A particle in a polyiamond of 13 triangles

·· ▼A ▲B ·· ▲C ·· ··
▼D ▲E ▼F ▲G ▼H ▲I ▼J
·· ▼K ·· ▼L ▲M ·· ··

These equilateral triangles of side 1 are joined along their common edges. Bound the lowest eigenvalue λ₁ of the continuum −∇² with hard walls. Where is the particle?

Bounds are rounded outwards (lower ones down, upper ones up), and the tabulated levels μ are rounded down. Gaps come from the printed bounds.

The area is 13√3/4, so Faber–Krahn gives λ₁ ≥ 3.227. Along the three lattice directions, chord lengths ℓ are at most (4, 3, 2) in F and G; (4, 2, 2) in E and H; (4, 2, 1) in D and I. Each chord costs at least π²/ℓ², |∇ψ|² is 2/3 of the three squared derivatives' sum, and no triangle, listed or not, has a smaller Σ1/ℓ² than the first, so λ₁ ≥ (2π²/3)(1/16 + 1/9 + 1/4) ≥ 2.787.

Crouzeix–Raviart functions are linear on each triangle and match only at edge midpoints. Their lowest level μ obeys μu = 16u − 4s, where s sums u over the other edges of an edge's two triangles. By Collatz–Wielandt, the largest s/u for any positive u on the 12 inner edges bounds μ from below:

edge | u | s | s/u ≤
AB | 19 | 57 | 3.000
BF | 57 | 19 + 69 + 85 = 173 | 3.036
CH | 39 | 74 + 42 = 116 | 2.975
DE | 34 | 69 + 34 = 103 | 3.030
EF | 69 | 57 + 34 + 34 + 85 = 210 | 3.044
EK | 34 | 34 + 69 = 103 | 3.030
FG | 85 | 57 + 69 + 74 + 59 = 259 | 3.048
GH | 74 | 39 + 85 + 59 + 42 = 225 | 3.041
GL | 59 | 85 + 74 + 20 = 179 | 3.034
HI | 42 | 39 + 74 + 14 = 127 | 3.024
IJ | 14 | 42 | 3.000
LM | 20 | 59 | 2.950

So μ ≥ 16 − 4×259/85 = 324/85, from FG. Liu's bound 1/λ₁ ≤ 1/μ + (0.1893h)² allows for what such functions miss on triangles of side h. With h = 1 it gives λ₁ ≥ 3.353. From above, take a continuous piecewise linear ψ with these values on the lattice with h = 1/2, where dots lie on the wall:

     ·   ·   ·       ·
       ·   4   ·   ·   ·
 ·   ·   ·  13   ·   9   ·   ·   ·
   ·   8  16  20  17  10   3   ·
     ·   8   ·  14   ·   ·   ·
       ·   ·   ·   5   ·
         ·       ·   ·   ·

With Σψ² = 1669 and Σψψ′ = 2531 over neighbouring pairs, λ₁ ≤ 32(5007 − 2531)/(5007 + 2531) ≤ 10.52. On finer meshes, the same two methods give:

h | edges | μ | lower | upper | gap/upper | time
1/2 | 63 | 5.637 | 5.36 | 10.51 | 49% | 6 ms
1/4 | 282 | 6.557 | 6.462 | 8.275 | 22% | 10 ms
1/8 | 1188 | 6.9695 | 6.942 | 7.648 | 9.2% | 20 ms
1/16 | 4872 | 7.1475 | 7.140 | 7.428 | 3.9% | 0.2 s (also bounding λ₂ to λ₅)

Given λ₂ ≥ 10.7 from the last mesh, Lehmann–Goerisch with 1981 quartic functions narrows this to 7.2801 ≤ λ₁ ≤ 7.2823.

From the largest down, the probabilities in the best trial state, and in brackets those of the Crouzeix–Raviart eigenvector at h = 1 (both uncertified), are G 29.6% (26.4%), F 28.1% (25.2%), H 14.2% (13.9%), E 11.6% (11.7%), L 5.1% (6.2%), B 4.8% (5.9%), I 2.1% (3.1%), C 1.4% (2.3%), K 1.1% (1.9%), D 1.0% (1.9%), M 0.4% (0.6%), A 0.4% (0.6%) and J 0.2% (0.3%).